Bounds on the magnetization of the ionic Hubbard model on a chain with triangles, four-rings and five sites per cell at n = 1

Spin-½ electrons move on an infinite one-dimensional lattice with sites A, B, C, D and E in each cell. Each cell's bonds, with the far end's cell offset in brackets, are of four types:
  α: A–B, A–D, B–E, D–E
  β: A–C, C–E
  γ: B–D
  δ: A–C(1), C–E(1)
Coordination numbers are 4 for A, C and E, and 3 for B and D.

  H = −Σ_bonds t T_ij + Σ_sites [U d_i + ε n_i],

with T_ij = Σ_σ (c†_iσ c_jσ + h.c.), n_i = n_i↑ + n_i↓ and d_i = n_i↑ n_i↓. Here t = 1 and U = 3; ε = −1 on A and E; ε = 1 on B, C and D. There is n = 1 electron per site. Let m be twice the total Sᶻ per site, and e(m) the lowest energy per site at that m. How large can m be in a ground state, with and without a field term −b m?

Bounds are rounded outwards (lower ones down, upper ones up), the lines' intercepts down and trial values Φ up; a tiny safety margin can shift even round values. Percentages come from the printed numbers, and the percentage of saturation is rounded up.

Lower bounds come from Anderson's argument. In a symmetry-averaged state equivalent terms have equal means, so one cell of H − μ Σ n_i − 2bSᶻ has the same mean as any cluster operator h with the same total coefficient for each type of term. That mean is at least the lowest level of h over all particle numbers, or the sum of these if several clusters share h. The equivalent sites are A ~ E and B ~ D. The coefficients are optimized on the sites A0 B0 C0 D0 (I) and A0 C0 C1 E1 (II), and then on A0 B0 C0 D0 E0 B1 D1 E1, there with T_ij and S_i·S_j allowed on further pairs (S_i the spin at i), in 17 s a point. Sites are named by position, so B1 is site B of cell 1. Upper bounds are from matrix-product states of bond dimension up to 56. The gap between the two is given relative to the energy 1.032 that the lowest trial state gains over uncorrelated sites, filled at random so as to minimize just the on-site terms. These have energy 0.200.

At m = 1/5, with sites numbered from 1 as listed, the coefficients on four sites, at μ = 2.28 and b = 0.22, round to
  h on I = −4(T_12 + T_14)/2 − 0.31 T_13 − T_24 + 4.33 d_1 + 6(d_2 + d_4)/2 + 0.03 d_3 − 5.19 n_1 − 2.56(n_2 + n_4)/2 + 0.02 n_3 − 0.5 Sᶻ_1 − 0.88(Sᶻ_2 + Sᶻ_4)/2 + 0.04 Sᶻ_3.
  h on II = −1.69(T_12 + T_34)/2 − 2(T_13 + T_24)/2 + 1.67(d_1 + d_4)/2 + 2.97(d_2 + d_3)/2 − 1.37(n_1 + n_4)/2 − 1.3(n_2 + n_3)/2 − 0.38(Sᶻ_1 + Sᶻ_4)/2 − 0.48(Sᶻ_2 + Sᶻ_3)/2.
With 0, 1, 2, … electrons the lowest levels are about 0.00, −7.17, −12.012, −12.041, −12.047, −12.019, −11.15, −8.21, −5.10 on I; 0.00, −2.62, −4.79, −5.47, −5.790, −5.790, −5.18, −3.18, −0.70 on II. The proved minima give e ≥ [−12.0472 − 5.7903 + 2.28 × 5 + 0.22]/5 ≥ −1.244. A separate certificate, not shown, has less rounded coefficients, and its own minima over all particle numbers give −1.243.

At m = 13/15, the coefficients on four sites, at μ = 0.97 and b = 2.51, round to
  h on I = −4(T_12 + T_14)/2 − 0.21 T_13 − T_24 + 0.6 d_1 + 6(d_2 + d_4)/2 − 0.15 d_3 − 0.69 n_1 + 0.06(n_2 + n_4)/2 + 0.09 n_3 − 4.65 Sᶻ_1 − 10.04(Sᶻ_2 + Sᶻ_4)/2 − 0.32 Sᶻ_3.
  h on II = −1.79(T_12 + T_34)/2 − 2(T_13 + T_24)/2 + 5.4(d_1 + d_4)/2 + 3.15(d_2 + d_3)/2 − 3.25(n_1 + n_4)/2 − 0.06(n_2 + n_3)/2 − 5.39(Sᶻ_1 + Sᶻ_4)/2 − 4.7(Sᶻ_2 + Sᶻ_3)/2.
The levels are about 0.00, −6.09, −7.57, −8.038, −8.045, −8.040, −7.61, −1.17, 5.37 on I; 0.00, −4.18, −7.16, −8.357, −8.359, −7.68, −5.30, −2.54, 1.93 on II. The proved minima give e ≥ [−8.0451 − 8.3594 + 0.97 × 5 + 2.51 × 13/3]/5 ≥ −0.136. A separate certificate with less rounded coefficients gives −0.135.

The table's other lower bounds, including all those on 8 sites, come from separate certificates that are not shown. Unless stated otherwise, what follows uses the better lower bound in each row. Full polarization is m = 1. Each certificate holds at every m, as a line of slope b below e(m).
m | lower bound, 4 sites | lower bound, 8 sites | upper bound | gap | the better bound's line
0 | −1.245 | −1.116 | −0.832 | 28% | −1.116
1/5 | −1.243 | −1.018 | −0.797 | 21% | −1.139 + 0.601m
2/5 | −1.102 | −0.877 | −0.655 | 22% | −1.216 + 0.846m
3/5 | −0.788 | −0.665 | −0.486 | 17% | −1.372 + 1.177m
4/5 | −0.302 | −0.290 | −0.214 | 7.4% | −2.25 + 2.449m
13/15 | −0.135 | −0.127 | −0.088 | 3.8% | −2.25 + 2.449m
The fully polarized state is a single product state, with e(1) = 0.2 exactly.

Without a field, no line may lie above a trial energy at the ground state's m. Here the state with m = 0 reaches −0.832, so m ≤ (−0.832 + 1.216)/0.846 ≤ 0.46. That is 46% of saturation at most. By convexity and spin reversal e(0) is the minimum, so full polarization costs at least 0.200 + 0.832 = 1.032 and at most 0.200 + 1.116 = 1.316 per site. To beat the state with m = 13/15, saturation needs b ≥ (0.200 + 0.088)/(2/15) ≥ 2.160.

In a field, m minimizes e − bm. A line a + sm and a trial value Φ of e − bm then require a + (s − b)m ≤ Φ.
  At b = 0.5 the state with m = 1/5 reaches −0.897, so m ≤ (−0.897 + 2.250)/(2.449 − 0.5) ≤ 0.70.
  At b = 1 the state with m = 3/5 reaches −1.086, so m ≤ (−1.086 + 2.250)/(2.449 − 1) ≤ 0.81.
  At b = 1.5 the state with m = 4/5 reaches −1.414, so m ≥ (−1.414 + 1.139)/(0.601 − 1.5) ≥ 0.30 and m ≤ (−1.414 + 2.250)/(2.449 − 1.5) ≤ 0.89.
  At b = 2 the state with m = 13/15 reaches −1.821, so m ≥ (−1.821 + 1.372)/(1.177 − 2) ≥ 0.54 and m ≤ (−1.821 + 2.250)/(2.449 − 2) ≤ 0.96.

Convexity also brackets the field that holds a given m between chords (lower limits under 0.01 are left out):
  m = 1/5: b ≤ (−0.486 + 1.018)/0.4 ≤ 1.33
  m = 2/5: b ≤ (−0.214 + 0.877)/0.4 ≤ 1.66
  m = 3/5: b ≥ (−0.665 + 0.797)/0.4 ≥ 0.33 and b ≤ (0.200 + 0.665)/0.4 ≤ 2.17
  m = 4/5: b ≥ (−0.290 + 0.486)/0.2 ≥ 0.98 and b ≤ (0.200 + 0.290)/0.2 ≤ 2.45
  m = 13/15: b ≥ (−0.127 + 0.486)/(4/15) ≥ 1.34 and b ≤ (0.200 + 0.127)/(2/15) ≤ 2.46